Quenched free energy of a disordered gas of trimers on a chain

Rods cover three consecutive sites of an infinite chain without overlapping. A step adds a site, with weight u if a rod starts there or v if it is empty. Steps are independently of type A with u = 2 or B with u = 4, with probabilities 2/3 and 1/3, and v = 1 throughout. Bound γ = lim ⟨ln Z⟩/N = −βf per step.

Bounds are rounded outwards (lower ones down, upper ones up), and the gaps between them come from the printed numbers.

The state is how many further sites are already covered, 0, 1 or 2. From the old state (row) to the new (column), the transfer matrices are A = [1 0 2; 1 0 0; 0 1 0] and B = [1 0 4; 1 0 0; 0 1 0].

By Jensen, averaging Z itself bounds γ from above: (2/3)A + (1/3)B = [3 0 8; 3 0 0; 0 3 0]/3 has the characteristic polynomial 3λ³ − 3λ² − 8 and top eigenvalue 1.8121, so γ ≤ 0.5945. Multiplying each type's matrix by some c > 0 only adds ⟨ln c⟩ to γ, but can improve this annealed bound (Morita). Annealing shifts the types' frequencies to 0.627 and 0.373, and c = (6, 5) counters that. It gives [17 0 44; 17 0 0; 0 17 0]/3, with eigenvalue 10.1965, and subtracting (2/3) ln 6 + (1/3) ln 5 leaves γ ≤ 0.5911. Such weights on runs of 2, 3 and 4 steps give 0.59104, 0.59102 and 0.590998. From below, ln Z is convex in the entries' logarithms, so each entry may be replaced by its geometric mean: [1 0 2.520; 1 0 0; 0 1 0] has eigenvalue 1.7881, and γ ≥ 0.5811.

End the product of matrices with the column e = (4, 2, 1), which doesn't change γ. A step M after the k steps W multiplies Z by a weighted mean of the ratios of WMe's components to We's, whatever came earlier. So the mean logarithms of the least and greatest ratio bound γ.
k = 0: Ae = (6, 4, 2): 3/2 to 2; Be = (8, 4, 2): 2. So (2/3) ln(3/2) + (1/3) ln 2 ≤ γ ≤ ln 2, or 0.501 ≤ γ ≤ 0.694.
k = 1: AAe = (10, 6, 4): 3/2 to 2; ABe = (12, 8, 4): 2; BAe = (14, 6, 4): 3/2 to 2; BBe = (16, 8, 4): 2. So (2/3) ln(3/2) + (1/3) ln 2 ≤ γ ≤ ln 2, or 0.501 ≤ γ ≤ 0.694.
k = 2: AAAe = (18, 10, 6): 3/2 to 9/5; AABe = (20, 12, 8): 2; ABAe = (22, 14, 6): 3/2 to 11/6; ABBe = (24, 16, 8): 2; BAAe = (26, 10, 6): 3/2 to 13/7; BABe = (28, 12, 8): 2; BBAe = (30, 14, 6): 3/2 to 15/8; BBBe = (32, 16, 8): 2. So 0.501 ≤ γ ≤ 0.634.
k = 3: AAAAe = (30, 18, 10): 5/3 to 9/5; AAABe = (36, 20, 12): 2; AABAe = (34, 22, 14): 17/10 to 11/6; AABBe = (40, 24, 16): 2; ABAAe = (38, 26, 10): 5/3 to 13/7; ABABe = (44, 28, 12): 2; ABBAe = (42, 30, 14): 7/4 to 15/8; ABBBe = (48, 32, 16): 2; BAAAe = (42, 18, 10): 21/13 to 9/5; BAABe = (52, 20, 12): 2; BABAe = (46, 22, 14): 23/14 to 11/6; BABBe = (56, 24, 16): 2; BBAAe = (50, 26, 10): 5/3 to 13/7; BBABe = (60, 28, 12): 2; BBBAe = (54, 30, 14): 27/16 to 15/8; BBBBe = (64, 32, 16): 2. So 0.572 ≤ γ ≤ 0.634.

Gaps are relative to the plain annealed bound's excess over the last row's midpoint, 0.0035.
k | sequences | γ ≥ | γ ≤ | gap | time
3 | 16 | 0.572 | 0.634 | 1771% | <0.01 s
4 | 32 | 0.574 | 0.634 | 1714% | <0.01 s
5 | 64 | 0.574 | 0.603 | 829% | <0.01 s
6 | 128 | 0.578 | 0.603 | 714% | <0.01 s
7 | 256 | 0.585 | 0.603 | 514% | <0.01 s
8 | 512 | 0.5857 | 0.5937 | 229% | <0.01 s
10 | 2,048 | 0.5894 | 0.5935 | 117% | 0.01 s
12 | 8,192 | 0.5894 | 0.5917 | 66% | 0.04 s
14 | 32,768 | 0.59065 | 0.59161 | 27% | 0.1 s
16 | 131,072 | 0.59083 | 0.59119 | 10% | 0.5 s
18 | 524,288 | 0.59090 | 0.59105 | 4.3% | 2 s

The periodic chain ABA = [3 4 2; 1 4 2; 1 0 2] grows at 0.6073 per step, above γ. Long pure stretches, with eigenvalues 1.6956 and 2, give 0.5831, below γ.